OHe⁹⁺ at a bond length of 0.6: from a local energy fitted at a few configurations to a proof

An electron moves around two fixed nuclei on the z axis: A, of charge 8, at z = −0.3, and B, of charge 2, at z = 0.3. Its distances are a from A and b from B. E is the ground-state energy. In atomic units, without the constant Coulomb energy between A and B,
  H = −∇²/2 + V, with V = −8/a − 2/b.
A large variational calculation gives E ≈ −35.3530 (computed), and the continuum starts at 0. The task is to prove a lower bound without a basis set.

The configurations are |a − b| ≤ 0.6 ≤ a + b. Let c = (a² + b² − 0.36)/(2ab), the cosine of the angle between the directions to A and B. The lowest state is unique and has no nodes, so it is a function of a and b. With Δ = ∇²,
  |∇a|² = 1, |∇b|² = 1, ∇a·∇b = c, Δa = 2/a, Δb = 2/b.

The local energy of φ = exp(−S) is
  W = Hφ/φ = V + ΔS/2 − |∇S|²/2.
For any state ψ of this form, integration by parts gives ⟨ψ|H − W|ψ⟩ = ∫|∇ψ − ψ∇φ/φ|²/2 ≥ 0, so E ≥ inf W (Barta's inequality). Here S must be finite inside the region. It may have cusps, but no kink across a surface, which would add a delta function to W. It is easy to choose the coefficients that maximize the lowest W on a sample of configurations, but that proves nothing, since the optimum tends to push W down wherever it is not sampled. So minimize W numerically to find a counterexample, a simple configuration where W is lower, add it to the sample, and optimize again. The coefficients are rounded one at a time, optimizing the rest again. Rounding can lower W a little. The final bound is a round number just below inf W, and its gap to E comes from the printed numbers. Where W can diverge, the constraint is that its leading coefficient is not negative. Limits are for ε → 0⁺.

Take S = αa + βb + γ ln(0.9 − a + b) + δ ln(1 + a² + b²) + η ln(0.1 + b²), for which
  ∂S/∂a = α + 2δa/(1 + a² + b²) − γ/(0.9 − a + b),
  ∂S/∂b = β + 2δb/(1 + a² + b²) + 2ηb/(0.1 + b²) + γ/(0.9 − a + b),
  ΔS = 2α/a + 2β/b + 12δ/(1 + a² + b²) − 4δa²/(1 + a² + b²)² − 4δb²/(1 + a² + b²)² − 8δabc/(1 + a² + b²)² + 6η/(0.1 + b²) − 4ηb²/(0.1 + b²)² − 2γ/(a(0.9 − a + b)) + 2γ/(b(0.9 − a + b)) − 2γ/(0.9 − a + b)² + 2γc/(0.9 − a + b)².
The last three terms of S were picked by scanning about 35 simple ones, with constants sized from the variational wave function. That scan already optimized S over all configurations, and proved E ≥ −35.405 with
  S = 8.591a − 0.484b + 0.88 ln(0.9 − a + b) + 0.164 ln(1 + a² + b²) − 0.06 ln(0.1 + b²).
Here the coefficients are found again from a sample, and the known optimum's gap to E sets how finely to round, and when to stop.

Begin with a sample of typical configurations, drawn at random from the variational wave function and moved to the nearest points of a coarse grid:
  a = 0.1, b = 0.6 (on the side of A): W ≈ −83.333 + 10α + 1.6667β − 6.4201γ + 3.9746δ + 3.1191η − (0.70711α + 0.058926β − 0.46299γ + 0.15484δ + 0.15372η)² − (0.70465β + 0.50332γ + 0.61721δ + 1.8382η)²
  a = 0.05, b = 0.65 (on the axis, on the side of A): W ≈ −163.077 + 20α + 1.53846β − 12.3077γ + 3.72792δ + 2.64646η − (0.707107α + 0.707107β + 0.694701δ + 1.75931η)²
  a = 0.25, b = 0.75 (on the side of A): W ≈ −34.667 + 4α + 1.3333β − 2.0544γ + 3.0182δ + 1.9651η − (0.70711α + 0.49969β − 0.14816γ + 0.67882δ + 1.1314η)² − (0.50031β + 0.35737γ + 0.46183δ + 1.1328η)²
  a = 0.17, b = 0.47 (on the side of A): W ≈ −51.314 + 5.8824α + 2.1277β − 4.3023γ + 4.622δ + 5.0584η − (0.70711α − 0.48763β − 0.99561γ − 0.17439δ − 1.4284η)² − (0.51207β + 0.42673γ + 0.38514δ + 1.5η)²
  a = 0.125, b = 0.675 (on the side of A): W ≈ −66.963 + 8α + 1.4815β − 4.6576γ + 3.54δ + 2.4476η − (0.70711α + 0.46617β − 0.16617γ + 0.5479δ + 1.1326η)² − (0.53168β + 0.36668γ + 0.48787δ + 1.2918η)²
  a = 0.05, b = 0.55 (between A and B, on the side of A): W ≈ −163.636 + 20α + 1.81818β − 14.0074γ + 4.30411δ + 3.71899η − (0.707107α − 0.707107β − 1.01015γ − 0.541844δ − 1.93247η)²
  a = 0.2, b = 0.5 (on the side of A): W ≈ −44 + 5α + 2β − 3.438γ + 4.387δ + 4.49η − (0.7071α − 0.2475β − 0.7955γ + 0.02741δ − 0.7071η)² − (0.6624β + 0.552γ + 0.5135δ + 1.893η)²
The last was added because the fit to the others lost too much in rounding.

Round 1. The best coefficients for the sample are about η = 1.9, δ = 2.54, γ = 0.96, β = −7.81 and α = 8.3721, and the lowest W in it is then −35.272. That is above the computed E, so W must be lower somewhere else.
A counterexample is a = 0.6 + ε, b = ε (at B), where
  εW → β + 10γ/3 − 2.
With these coefficients that is −6.6, so W → −∞. Add it to the sample.

Round 2. The best coefficients for the sample are about η = −0.016, δ = 0.22, γ = 0.775, β = −0.5833 and α = 8.5114, and the lowest W in it is then −35.350. That is above the computed E, so W must be lower somewhere else.
A counterexample is a = ε, b = 0.6 + ε (at A), where
  εW → α − 2γ/3 − 8.
With these coefficients that is −0.0053, so W → −∞. Add it to the sample.

Round 3. The best coefficients for the sample are about η = −0.046, δ = 0.176, γ = 0.76, β = −0.4542 and α = 8.507, and the lowest W in it is then −35.355.
A counterexample is a = 0.575, b = 0.025 (between A and B, on the side of B), where
  W ≈ −93.913 + 1.7391α + 40β + 92.99γ + 4.1657δ + 29.69η − (0.70711α − 0.70711β − 4.0406γ + 0.58428δ − 0.35136η)².
With these coefficients that is −38.70. Add it to the sample.

Round 4. The best coefficients for the sample are about η = −0.058, δ = 0.17, γ = 0.784, β = −0.4337 and α = 8.523, and the lowest W in it is then −35.359.
A counterexample is a = 0.6, b = 0.1 (on the side of B), where
  W ≈ −33.33 + 1.667α + 10β + 15.1γ + 3.975δ + 25.62η − (0.7071α + 0.05893β − 1.62γ + 0.628δ + 0.1071η)² − (0.7046β + 1.762γ + 0.1029δ + 1.281η)².
With these coefficients that is −36.81. Add it to the sample.

Round 5. The best coefficients for the sample are about η = −0.092, δ = 0.126, γ = 0.845, β = −0.346 and α = 8.573, and the lowest W in it is then −35.389.
A counterexample is a = 0.65, b = 0.15 (on the side of B), where
  W ≈ −25.641 + 1.5385α + 6.6667β + 9.2949γ + 3.6446δ + 21.491η − (0.70711α + 0.30823β − 0.9972γ + 0.70014δ + 0.75484η)² − (0.63639β + 1.591γ + 0.13212δ + 1.5585η)².
With these coefficients that is −35.750. Add it to the sample.

Round 6. The best coefficients for the sample are about η = −0.007, δ = 0.23, γ = 0.896, β = −0.704 and α = 8.6048, and the lowest W in it is then −35.393.
A counterexample is a = 0.4, b = 0.7 (on the side of A), where
  W ≈ −22.857 + 2.5α + 1.4286β − 1.2277γ + 2.9458δ + 2.2695η − (0.70711α + 0.36618β − 0.28411γ + 0.65354δ + 0.8689η)² − (0.60491β + 0.50409γ + 0.51325δ + 1.4354η)².
With these coefficients that is −35.484. Add it to the sample.

Round 7. The best coefficients for the sample are about η = −0.049, δ = 0.18, γ = 0.89, β = −0.545 and α = 8.6059, and the lowest W in it is then −35.395.
A counterexample is a = 0.1, b = 0.5 (between A and B, on the side of A), where
  W ≈ −84 + 10α + 2β − 7.3373γ + 4.5603δ + 4.4898η − (0.70711α − 0.70711β − 1.0879γ − 0.44896δ − 2.0203η)².
With these coefficients that is −35.438. Add it to the sample.

Round 8. The best coefficients for the sample are about η = −0.044, δ = 0.185, γ = 0.887, β = −0.556 and α = 8.5992, and the lowest W in it is then −35.397.
A counterexample is a = 0.3, b = 0.7 (on the side of A), where
  W ≈ −29.5238 + 3.33333α + 1.42857β − 1.74697γ + 3.15655δ + 2.26946η − (0.707107α + 0.370389β − 0.259013γ + 0.596715δ + 0.87889η)² − (0.602339β + 0.463337γ + 0.533718δ + 1.42928η)².
With these coefficients that is −35.412. Add it to the sample.

Round 9. The best coefficients for the sample are about η = −0.054, δ = 0.173, γ = 0.885, β = −0.516 and α = 8.5977, and the lowest W in it is then −35.398.
A counterexample is a = 0.07, b = 0.53 (between A and B, on the side of A), where
  W ≈ −118.059 + 14.2857α + 1.88679β − 10.1982γ + 4.41038δ + 4.00387η − (0.707107α − 0.707107β − 1.03986γ − 0.50594δ − 1.9678η)².
With these coefficients that is −35.410. Add it to the sample.

Round 10. The best coefficients for the sample are about η = −0.05, δ = 0.178, γ = 0.883, β = −0.5269 and α = 8.5932, and the lowest W in it is then −35.400.
A counterexample is a = 0.65, b = 0.16 (on the side of B), where
  W ≈ −24.808 + 1.5385α + 6.25β + 8.0624γ + 3.632δ + 20.64η − (0.70711α + 0.2995β − 0.99416γ + 0.70097δ + 0.76306η)² − (0.64055β + 1.5623γ + 0.14155δ + 1.632η)².
With these coefficients that is −35.407. Add it to the sample.

Round 11. The best coefficients for the sample are about η = −0.05, δ = 0.178, γ = 0.884, β = −0.5278 and α = 8.5942, and the lowest W in it is then −35.400.
No configuration is much lower now. With S = 8.5942a − 0.5278b + 0.884 ln(0.9 − a + b) + 0.178 ln(1 + a² + b²) − 0.05 ln(0.1 + b²), the inequality W ≥ −35.406, with its denominators cleared, was verified rigorously for all configurations by Bernstein subdivision. That proves E ≥ −35.406, which leaves a gap of 0.053 to the computed E. This bound is worse than the −35.405 that the scan had already proved. Without rounding, the lowest W in the sample could reach −35.399 (computed). So no coefficients can give more than about that, and the rest of the gap needs more terms.